The kinetic energy of 3-fluorofuran from energy bounds alone

3-Fluorofuran, C₄H₃FO, is the planar ring O–CH–C(F)–CH–CH, numbered 1 to 5 in that order, with F6 on C3. The ring atoms lie on a circle in the yz plane, with z pointing from its centre to O1 and numbers increasing from +z towards +y, and outside bonds are radial. It has O1–C2 = 1.35, C2–C3 = 1.37, C3–C4 = 1.42, C4–C5 = 1.38, C5–O1 = 1.34, C3–F6 = 1.33 and C–H = 1.09 Å. Ĥ is the Coulomb Hamiltonian of 8 π electrons (36 more are frozen) in 6 orbitals: π₁² π₂² π₃² π₄² of Hartree–Fock (RHF) in cc-pVDZ, and the 2 virtual π combinations closest to the STO-3G space. Its rounded integrals define a finite-basis problem, not the continuum one. Energies are in mEh, with totals counted from E(RHF) = −327.483 Eh. The Fock levels are π₁ −703 (76% on F6), π₂ −646 (59% on O1), π₃ −398 (39% on C4), π₄ −325 (40% on C2), π₅ 237 (34% on C5) and π₆ 341 (37% on C3). Percentages are uncertified weights of orbitals on atoms and, below, of vectors in excitations i → a of the RHF determinant (only the largest are listed).

ψ is the lowest of 105 ¹A′ states (in Cs), and A is the kinetic energy, ½Σp² over the 8 active electrons (in Eh). Operators are projected on these states. Enclose ⟨A⟩ in ψ from the concavity of the lowest energy of Ĥ + λA, using a sharp floor under the second level and these trial states, found anew at each λ in fixed orbitals: Ritz vectors in the Hartree–Fock determinant's Krylov spaces. Bounds are rounded outwards. Widths are taken from the printed bounds; other table entries, intermediate steps and diagnostics use unrounded values.

As exceptions, the worked example's bounds on ⟨A⟩, its δ, each λ* and ratios quoted in the text come from the printed numbers. The Ritz bound U is rounded up, and Temple's L down.

Shell by shell, RHF gives 2×2.669 (π₁) + 2×1.981 (π₂) + 2×1.577 (π₃) + 2×1.235 (π₄) ≈ 14.92. A's spectrum lies between A₋ = 11.61 and A₊ = 20.17. With ψ as a trial state, the lowest ¹A′ level of Ĥ + λ(A − 14.9) obeys E₀(λ) ≤ E₀(0) + λ(⟨A⟩ − 14.9). So ⟨A⟩ is enclosed by a Ritz bound U ≥ E₀(0) and Temple's L = E − σ²/(β − E) ≤ E₀(±λ), where E and σ are a trial state's mean energy and spread. β is the second level (at λ = 0, 40% π₃ → π₅) rounded down, and is proved by an untimed Cholesky factorization after lifting the lowest state. λ is in mEh per Eh.

Krylov 4 (4 functions) has U = −49.604. At λ = 20, L = −47.4074 − 14.207²/(289 + 47.4074) ≈ −48.008, so ⟨A⟩ ≥ 14.9 + (−48.008 + 49.604)/20 ≈ 14.97. At λ = −20, L = −54.0235 − 21.666²/(234 + 54.0235) ≈ −55.654, so ⟨A⟩ ≤ 14.9 + (−49.604 + 55.654)/20 ≈ 15.21.
λ | E | σ | β | L | ⟨A⟩
−100 | −96.154 | 50.7 | 86 | −110.260 | ≤ 15.51
−50 | −65.081 | 30.0 | 184 | −68.691 | ≤ 15.29
−20 | −54.023 | 21.7 | 234 | −55.654 | ≤ 15.21
−10 | −51.528 | 19.4 | 249 | −52.776 | ≤ 15.22
−5 | −50.496 | 18.3 | 256 | −51.588 | ≤ 15.30
0 | −49.604 | 17.3 | 263 | −50.562 | –
5 | −48.851 | 16.4 | 270 | −49.693 | ≥ 14.88
10 | −48.236 | 15.5 | 276 | −48.982 | ≥ 14.96
20 | −47.407 | 14.2 | 289 | −48.008 | ≥ 14.97
50 | −48.033 | 13.5 | 323 | −48.527 | ≥ 14.92
100 | −58.928 | 20.0 | 362 | −59.881 | ≥ 14.79

Summed over excited states, the uncertified curvature −E₀″(0) is χ = 2×0.269²/313 (40% π₃ → π₅) + 2×0.472²/462 (41% π₃ → π₅) + 2×0.717²/535 (36% π₂ → π₅) + 2×0.462²/694 (70% π₁ → π₅) + … ≈ 0.00574. If the uncertainty δ = U − L(0) = 0.958 and χ stayed constant, ±λ would give a width of 2δ/λ + χλ, which is least, 0.21, at λ* = √(1.916/0.00574) ≈ 18. Of the actual 0.24, rounding aside, about 52% comes from curvature, 38% from the errors of L and the rest from the error of U. Upper bounds E cannot replace L: doing so at λ = ±1 would claim [15.0616, 15.0672], and miss the true 15.0709.

For each trial space, trying round λ in a range set by λ*, the excitation gap and A's spread, and with the width in units of 0.147, the distance from RHF's 14.924 to the uncertified true 15.071:
trial | dimension | ms each | δ | λ* | best λ tried | lower | upper | width
RHF | 1 | <0.1 | 160 | 240 | 200, −50 | 13.5 | 19.8 | 43
Krylov 2 | 2 | 0.1 | 22 | 88 | 100, −50 | 14.6 | 16.1 | 10
Krylov 4 | 4 | 0.2 | 0.96 | 18 | ±20 | 14.97 | 15.21 | 1.6
Krylov 6 | 6 | 0.3 | 0.069 | 4.9 | ±5 | 15.044 | 15.102 | 0.39
Krylov 8 | 8 | 0.3 | 0.0050 | 1.3 | ±1 | 15.063 | 15.079 | 0.11

From Krylov 4 to Krylov 8, δ shrinks 190-fold and the width 15-fold. The RHF value, 14.92398, is first excluded by Krylov 4, and Krylov 8 proves that correlation in this space raises ⟨A⟩ by 0.139 to 0.156 Eh. Of the uncertified shift, 0.147, changes of occupation (chiefly π₂ −0.008, π₃ −0.042, π₄ −0.074, π₅ +0.077 and π₆ +0.050) supply 0.119. The other 0.028 is off-diagonal, A_pq times the density matrix, with its largest terms from π₁–π₃ (2×0.694×0.00945 ≈ 0.013), π₂–π₅ (2×0.639×(−0.00887) ≈ −0.011) and π₃–π₅ (2×0.283×0.0133 ≈ 0.0075).